Bounds on the magnetization of the periodic Anderson model on the comb at n = 2

Spin-½ electrons move on an infinite one-dimensional lattice with sites A and B in each cell. Each site i also has a second orbital, labelled i′. Each cell's bonds, with the far end's cell offset in brackets, are of two types:
  α (backbone): A–A(1), with t = 1
  β (teeth): A–B, with t = 0.7
Coordination numbers are 3 for A, and 1 for B.

  H = −Σ_bonds t T_ij + Σ_sites [U₂ d_i′ + ε′ n_i′ − v T_ii′],

with T_ij = Σ_σ (c†_iσ c_jσ + h.c.), n_i = n_i↑ + n_i↓ and d_i = n_i↑ n_i↓. Here U₂ = 2, ε′ = −0.5 and v = 0.5. There are n = 2 electrons per site, or 4 per cell. Let m be twice the total Sᶻ per site, and e(m) the lowest energy per site at that m. How large can m be in a ground state, with and without a field term −b m?

Bounds are rounded outwards (lower ones down, upper ones up), the lines' intercepts down and trial values Φ up; a tiny safety margin can shift even round values. Percentages come from the printed numbers, and the percentage of saturation is rounded up.

Lower bounds come from Anderson's argument. In a symmetry-averaged state equivalent terms have equal means, so one cell of H − μ Σ (n_i + n_i′) − 2bSᶻ has the same mean as any cluster operator h with the same total coefficient for each type of term. That mean is at least the lowest level of h over all particle numbers, or the sum of these if several clusters share h. The coefficients are optimized on the sites A0 A1 (I) and A0 B0 (II), and then on A0 B0 A1, there with T_ij and S_i·S_j allowed on further pairs (S_i the spin at i), in 0.7 s a point. Sites are named by position, so B1 is site B of cell 1. Upper bounds are from matrix-product states of bond dimension up to 56. The gap between the two is given relative to the energy 0.552 that the lowest trial state gains over uncorrelated sites, filled at random so as to minimize just the on-site terms. These have energy −1.162.

At m = 1/2, with sites numbered from 1 as listed, the coefficients on two sites, at μ = 0.185 and b = 0.015, round to
  h on I = −0.433(T_11′ + T_22′)/2 − T_12 + 1.917(d_1′ + d_2′)/2 − 0.652(n_1′ + n_2′)/2 − 0.067(n_1 + n_2)/2 − 0.106(Sᶻ_1 + Sᶻ_2)/2 − 0.014(Sᶻ_1′ + Sᶻ_2′)/2.
  h on II = −0.067 T_11′ − 0.5 T_22′ − 0.7 T_12 + 0.083 d_1′ + 2 d_2′ − 0.033 n_1′ − 0.685 n_2′ − 0.118 n_1 − 0.185 n_2 + 0.076 Sᶻ_1 − 0.016 Sᶻ_1′ − 0.03 Sᶻ_2 − 0.03 Sᶻ_2′.
With 0, 1, 2, … electrons the lowest levels are about 0.00, −1.12, −2.19, −2.54, −2.790, −2.29, −1.66, −0.62, 0.48 on I; 0.00, −1.18, −2.22, −2.571, −2.609, −2.56, −2.25, −1.47, 0.04 on II. The proved minima give e ≥ [−2.7903 − 2.6086 + 0.185 × 4 + 0.015]/2 ≥ −2.322.

At m = 5/3, the coefficients on two sites, at μ = 0.01 and b = 2.3, round to
  h on I = −0.4(T_11′ + T_22′)/2 − T_12 + 1.88(d_1′ + d_2′)/2 − 0.54(n_1′ + n_2′)/2 − 0.01(n_1 + n_2)/2 − 4.13(Sᶻ_1 + Sᶻ_2)/2 − 3.47(Sᶻ_1′ + Sᶻ_2′)/2.
  h on II = −0.1 T_11′ − 0.5 T_22′ − 0.7 T_12 + 0.12 d_1′ + 2 d_2′ + 0.03 n_1′ − 0.51 n_2′ − 0.01 n_2 − 0.47 Sᶻ_1 − 1.13 Sᶻ_1′ − 4.6 Sᶻ_2 − 4.6 Sᶻ_2′.
The levels are about 0.00, −2.08, −3.25, −4.348, −4.350, −4.349, −2.88, −1.32, 0.78 on I; 0.00, −3.17, −5.34, −5.894, −5.893, −5.889, −5.16, −2.81, 1.14 on II. The proved minima give e ≥ [−4.3501 − 5.8938 + 0.01 × 4 + 2.3 × 10/3]/2 ≥ −1.269. A separate certificate, not shown, has less rounded coefficients, and its own minima over all particle numbers give −1.267.

The table's other lower bounds, including all those on 3 sites, come from separate certificates that are not shown. Unless stated otherwise, what follows uses the better lower bound in each row. Full polarization is m = 2. Each certificate holds at every m, as a line of slope b below e(m).
m | lower bound, 2 sites | lower bound, 3 sites | upper bound | gap | the better bound's line
0 | −2.328 | −2.039 | −1.714 | 59% | −2.039
1/2 | −2.322 | −2.035 | −1.698 | 61% | −2.042 + 0.014m
1 | −2.309 | −1.892 | −1.625 | 48% | −2.203 + 0.311m
4/3 | −1.960 | −1.784 | −1.467 | 57% | −2.23 + 0.334m
3/2 | −1.650 | −1.650 | −1.356 | 53% | −5.099 + 2.299m
5/3 | −1.267 | −1.267 | −1.166 | 18% | −5.099 + 2.299m
The fully polarized state is a single product state, with e(2) = −0.5 exactly.

Without a field, no line may lie above a trial energy at the ground state's m. Here the state with m = 0 reaches −1.714, so m ≤ (−1.714 + 5.099)/2.299 ≤ 1.48. That is 74% of saturation at most. By convexity and spin reversal e(0) is the minimum, so full polarization costs at least −0.500 + 1.714 = 1.214 and at most −0.500 + 2.039 = 1.539 per site. To beat the state with m = 5/3, saturation needs b ≥ (−0.500 + 1.166)/(1/3) ≥ 1.998.

In a field, m minimizes e − bm. A line a + sm and a trial value Φ of e − bm then require a + (s − b)m ≤ Φ.
  At b = 0.5 the state with m = 4/3 reaches −2.133, so m ≥ (−2.133 + 2.039)/(0 − 0.5) ≥ 0.18 and m ≤ (−2.133 + 5.099)/(2.299 − 0.5) ≤ 1.65.
  At b = 0.9 the state with m = 3/2 reaches −2.706, so m ≥ (−2.706 + 2.203)/(0.311 − 0.9) ≥ 0.85 and m ≤ (−2.706 + 5.099)/(2.299 − 0.9) ≤ 1.72.
  At b = 1.4 the state with m = 5/3 reaches −3.499, so m ≥ (−3.499 + 2.230)/(0.334 − 1.4) ≥ 1.19 and m ≤ (−3.499 + 5.099)/(2.299 − 1.4) ≤ 1.78.
  At b = 1.8 the state with m = 5/3 reaches −4.166, so m ≥ (−4.166 + 2.230)/(0.334 − 1.8) ≥ 1.32 and m ≤ (−4.166 + 5.099)/(2.299 − 1.8) ≤ 1.87.

Convexity also brackets the field that holds a given m between chords (lower limits under 0.01 are left out):
  m = 1/2: b ≤ (−1.356 + 2.035) ≤ 0.68
  m = 1: b ≤ (−1.356 + 1.892)/0.5 ≤ 1.08
  m = 4/3: b ≤ (−1.166 + 1.784)/(1/3) ≤ 1.86
  m = 3/2: b ≥ (−1.650 + 1.698) ≥ 0.04 and b ≤ (−0.500 + 1.650)/0.5 ≤ 2.30
  m = 5/3: b ≥ (−1.267 + 1.467)/(1/3) ≥ 0.60 and b ≤ (−0.500 + 1.267)/(1/3) ≤ 2.31